Handy–Bessis bounds for a superconducting island with Josephson energy −30 cos φ + 6 sin 2φ + 1.2 cos 3φ

A superconducting island has H = 4n² + V in units of its charging energy e²/2C, with V = −30 cos φ + 6 sin 2φ + 1.2 cos 3φ. The phase φ has period 2π, and n = −i d/dφ counts Cooper pairs, with no cut-off. V has a local minimum of −31.5 at φ ≈ −0.401; a local maximum of 31.5 at φ ≈ −2.74. Bound the lowest level, E₀.

Bounds, including derived ones, are rounded outwards (lower ones down, upper ones up). Widths come from the printed numbers.

The lowest state has no node, so cₜ = ∫ψ cos tφ dφ and sₜ = ∫ψ sin tφ dφ are the moments of a positive measure. For a test function h, (H − E)h = R with
  R = −4h″ + (−30 cos φ + 6 sin 2φ + 1.2 cos 3φ − E)h.
At E = E₀, ∫Rψ dφ = 0. Taking h = cos tφ and sin tφ gives
  0.6cₜ₊₃ − 15cₜ₊₁ + [4t² − E]cₜ − 15cₜ₋₁ + 0.6cₜ₋₃ + 3sₜ₊₂ − 3sₜ₋₂ = 0
  −3cₜ₊₂ + 3cₜ₋₂ + 0.6sₜ₊₃ − 15sₜ₊₁ + [4t² − E]sₜ − 15sₜ₋₁ + 0.6sₜ₋₃ = 0
With c₀ = 1, in terms of E, c₁, s₁, c₂, s₂ and s₃,
  c₃ = (5E + 150c₁ − 30s₂)/6
  s₄ = (25E + 720c₁ − 40s₁ + 10Es₁ + 6s₂)/6
  c₄ = (75 − 20c₁ + 5Ec₁ − 15s₁ + 72c₂ − 15s₃)/3
  s₅ = (360 − 100c₁ + 25Ec₁ + 3s₁ + 360c₂ − 80s₂ + 5Es₂)/3
  c₅ = (147c₁ + 100s₁ − 25Es₁ − 80c₂ + 5Ec₂ − 390s₂)/3

Their Toeplitz matrix must be positive. Where that fails, some h has R > 0, which the integral above forbids at E₀. At E = −24.4,
  h = 98 + 80 cos φ − 40 sin φ + 50 cos 2φ − 20 sin 2φ + cos 3φ − 20 sin 3φ
  h″ = −80 cos φ + 40 sin φ − 200 cos 2φ + 80 sin 2φ − 9 cos 3φ + 180 sin 3φ
  R = 1131.8 − 1568 cos φ − 587 sin φ + 853 cos 2φ + 704 sin 2φ − 452 cos 3φ − 668 sin 3φ + 93 cos 4φ + 426 sin 4φ + 90 cos 5φ − 9 sin 5φ + 0.6 cos 6φ − 12 sin 6φ
R is positive, with minimum 12 at φ ≈ −0.366. As h > 0 too, the local energy E + R/h exceeds E, and E₀ > −24.4 (Barta).
At E = −21.7,
  h = −7.6 − 28 cos φ + 8 sin φ − 10 cos 2φ + sin 2φ − cos 3φ + 5 sin 3φ
  h″ = 28 cos φ − 8 sin φ + 40 cos 2φ − 4 sin 2φ + 9 cos 3φ − 45 sin 3φ
  R = 257.48 − 308.6 cos φ + 109 sin φ + 41.2 cos 2φ − 207.7 sin 2φ + 59.18 cos 3φ + 189.5 sin 3φ − 4.8 cos 4φ − 100.2 sin 4φ − 21 cos 5φ − 2.4 sin 5φ − 0.6 cos 6φ + 3 sin 6φ
R is positive, with minimum 0.86 at φ ≈ 0.309. Here h changes sign at φ ≈ −1.59 and 1.34. Kept only where h < 0, so that hR < 0, the test function is a trial state of energy below E, so E₀ < −21.7.
The table has the best bounds found as more moments are used, each with an exactly checked h. Diagonalization guides the search for E. The interval's width is relative to the first excitation energy, E₁ − E₀ ≈ 15.0.

moments up to | matrix size | E₀ | width | seconds
harmonic 4 | 5 | [−29.6, 0.3] | 2.0 | 0.04
harmonic 6 | 7 | [−24.1, −22.1] | 0.13 | 0.05
harmonic 8 | 9 | [−23.23, −23.10] | 0.0087 | 0.06
harmonic 10 | 11 | [−23.1725, −23.1682] | 2.9×10⁻⁴ | 0.09
harmonic 12 | 13 | [−23.17045, −23.17033] | 8.0×10⁻⁶ | 0.1
harmonic 14 | 15 | [−23.1703896, −23.1703876] | 1.3×10⁻⁷ | 0.2

Let E* be the lowest level for V = −30 cos φ + 3 sin 2φ + 1.2 cos 3φ. With test functions h,
  R = −4h″ + (−30 cos φ + 3 sin 2φ + 1.2 cos 3φ − E)h
  0.6cₜ₊₃ − 15cₜ₊₁ + [4t² − E]cₜ − 15cₜ₋₁ + 0.6cₜ₋₃ + 1.5sₜ₊₂ − 1.5sₜ₋₂ = 0
  −1.5cₜ₊₂ + 1.5cₜ₋₂ + 0.6sₜ₊₃ − 15sₜ₊₁ + [4t² − E]sₜ − 15sₜ₋₁ + 0.6sₜ₋₃ = 0
  c₃ = (5E + 150c₁ − 15s₂)/6
  s₄ = (25E + 720c₁ − 80s₁ + 20Es₁ + 237s₂)/12
  c₄ = (150 − 40c₁ + 10Ec₁ − 15s₁ + 144c₂ − 15s₃)/6
At E = −23,
  h = 21.7 + 12 cos φ − 7 sin φ + 12 cos 2φ + cos 3φ − 3 sin 3φ
  h″ = −12 cos φ + 7 sin φ − 48 cos 2φ − 9 cos 3φ + 27 sin 3φ
  R = 319.7 − 514.8 cos φ − 172.5 sin φ + 280.2 cos 2φ + 219.3 sin 2φ − 84.46 cos 3φ − 159 sin 3φ − 7.8 cos 4φ + 58.8 sin 4φ + 11.7 cos 5φ + 1.5 sin 5φ + 0.6 cos 6φ − 1.8 sin 6φ
R is positive, with minimum 0.54 at φ ≈ 0.765. Also h > 0, so E* > −23.
At E = −21.7,
  h = −4 − 10 cos φ + 2 sin φ − 3 cos 2φ + 0.4 sin 2φ − cos 3φ + sin 3φ
  h″ = 10 cos φ − 2 sin φ + 12 cos 2φ − 1.6 sin 2φ + 9 cos 3φ − 9 sin 3φ
  R = 63.2 − 89.3 cos φ + 31.66 sin φ + 45.9 cos 2φ − 43.12 sin 2φ − 20.5 cos 3φ + 36.7 sin 3φ + 8.4 cos 4φ − 18.3 sin 4φ − 3.3 cos 5φ − 1.26 sin 5φ − 0.6 cos 6φ + 0.6 sin 6φ
R is positive, with minimum 1.1 at φ ≈ −0.931. Here h changes sign at φ ≈ −2.04 and 1.57, so E* < −21.7.
Moments up to harmonic 14 put E* in [−22.4358320, −22.4358313], and E* − E₀ in [0.7345556, 0.7345583].